The ground-state spin of Fe₈ as a sulfide-bridged trigonal prism with both ends capped

All 8 sites are Fe²⁺ (s = 2). H = Σ J Sᵢ·Sⱼ over 15 bonds (model values, cm⁻¹):
J = 150 on 1–3, 1–4, 6–8, 7–8
J = 100 on 2–3, 2–4, 2–5, 3–4, 3–6, 4–7, 5–6, 5–7, 6–7
J = 50 on 1–2, 5–8
Without diagonalizing, which total spin from 0 to 16 has the least energy E(S)? M is the total Sᶻ.

Bounds are rounded outwards (lower ones down, upper ones up). Differences and the percentage come from the printed bounds.

Lieb–Mattis fails on the loop 1–2–3–1, with its 3 antiferromagnetic bonds. A best collinear state turns 3, 4, 5, 8 down and frustrates 1–2, 3–4, 5–8, 6–7, for an energy −6400 + 2×1200 = −4000 and |M| = 0.

S(A) sums the spins on the sites A, and a ⊗ b → c gives the sizes of two spins and of their sum. In a coupled state Sᵢ acts as gᵢS(A) (projection theorem), with g = 1 at first. Joining A to B adds the energy K times the product S(A)·S(B), where K = Σ J gᵢgⱼ over the bonds between them:
  Align S(1,2,6) to 6: g = 1/3, inner bonds 50×4 = 200.
  Align S(4,5,8) to 6: g = 1/3, inner bonds 50×4 = 200.
  S(4,5,8) with S₇, 6 ⊗ 2 → 4: product (20 − 42 − 6)/2 = −14, K = 2×100×(1/3) + 150×(1/3) = 350/3, energy −4900/3; g scales by (42 − 14)/20 = 7/5 and −2/5.
  S₃ with S(4,5,7,8), 2 ⊗ 4 → 6: product (42 − 6 − 20)/2 = 8, K = 100×(7/15) = 140/3, energy 1120/3; g scales by (6 + 8)/42 = 1/3 and 2/3.
  S(1,2,6) with S(3,4,5,7,8), 6 ⊗ 6 → 0: product (0 − 42 − 42)/2 = −42, K = 150×(1/3)×(1/3) + 2×150×(14/45)×(1/3) + 2×100×(1/3)×(1/3) + 3×100×(14/45)×(1/3) + 100×(−4/15)×(1/3) = 830/9, energy −11620/3.
So min E ≤ 2×200 − 4900/3 + 1120/3 − 11620/3 = −14200/3, with S = 0. A matrix-product state certifies E(0) ≤ −4890.8. Any sector with a lower bound above that is out.

Split H − 300M into solvable pieces, whose minima add up to a lower bound. M′ is a piece's own M:
  −50 S₁·S₂ is least at 2 ⊗ 2 → 4: 50×(−4) = −200; likewise S₅·S₈
  25 S₁·S₃ − 50M′ is least at 2 ⊗ 2 → 1: 25×(−5) − 50×1 = −175; likewise S₁·S₄, S₆·S₈ and S₇·S₈
  100 S₂·S₅ − 100M′ is least at 2 ⊗ 2 → 0: 100×(−6) − 100×0 = −600
  50 S₃·S₆ − 50M′ is least at 2 ⊗ 2 → 0: 50×(−6) − 50×0 = −300; likewise S₄·S₇
  25 S₃·S(1,6) is least at 2 ⊗ 4 → 2: 25×(−10) = −250; likewise S₄·S(1,7), S₆·S(3,8) and S₇·S(4,8)
  50 S(1,2,3,4)² − 200M′ is least at spin 1: 50×2 − 200×1 = −100; likewise S(5,6,7,8)²
Bonds in several pieces get their full J: 100 − 50 = 50 on 1–2; 100 + 2×25 = 150 on 1–3; 50 + 2×25 = 100 on 3–6 (and bonds equivalent by symmetry). The pieces' fields total 200 + 2×50 = 300 on 1, 3, 4, 6, 7, 8; 200 + 100 = 300 on 2, 5. Subtract the squares' s(s+1) terms, 2400. The sum is −2×200 − 4×175 − 600 − 2×300 − 4×250 − 2×100 − 2400 = −5900, so at M = S, E(S) ≥ −5900 + 300S. That reaches −4890.8 at S ≈ 3.36, and excludes S ≥ 4.

A moment bound minimizes ⟨H⟩ requiring only ⟨O†O⟩ ≥ 0 for spin polynomials O of a given degree (at degree 3, scalars and vectors on connected sites), and that S² acts as S(S+1) in the moments used. Optimality adds two facts about a sector's lowest state: ⟨[H, Sᵢ·Sⱼ×Sₖ]⟩ = 0, and ⟨[O, [H, O]]⟩ ≥ 0 for O = Σ c Sᵢ·Sⱼ. Certified bounds on E(S) (costs are for S = 0), with a dash where one wasn't run:
S | multiplets | degree 1 (11 moments, <0.1 s) ≥ | degree 2 (135, <0.1 s) ≥ | + optimality (135, 0.1 s) ≥ | + degree 3 (796, 2 s) ≥ | trial ≤
0 | 1085 | −6000.1 | −4905.9 | −4901.3 | −4891.1 | −4890.8
1 | 3080 | −5921.1 | −4828.6 | −4823.4 | −4809.7 | −4808.8
2 | 4600 | −5763.0 | −4668.7 | – | – | –
3 | 5460 | −5525.1 | −4426.9 | – | – | –
The spins not listed are already excluded.

Degree 1 removes none; degree 2 removes S = 1, 2 and 3. E(0) is enclosed to 0.3 cm⁻¹ (0.0061% of 4890.8). So the ground state has S = 0, as the collinear state suggests. The lowest level of another spin lies between −4809.7 + 4890.8 = 81.1 and −4808.8 + 4891.1 = 82.3 cm⁻¹ higher.

Uncertified, symmetrized ⟨Sᵢ·Sⱼ⟩ at S = 0 in the last relaxation (trial state in brackets), for one bond of each symmetry class: 3.83 (3.83) on 1–2, −4.79 (−4.79) on 1–3, −4.36 (−4.36) on 2–3, −4.80 (−4.80) on 2–5, 3.60 (3.60) on 3–4, −4.48 (−4.48) on 3–6.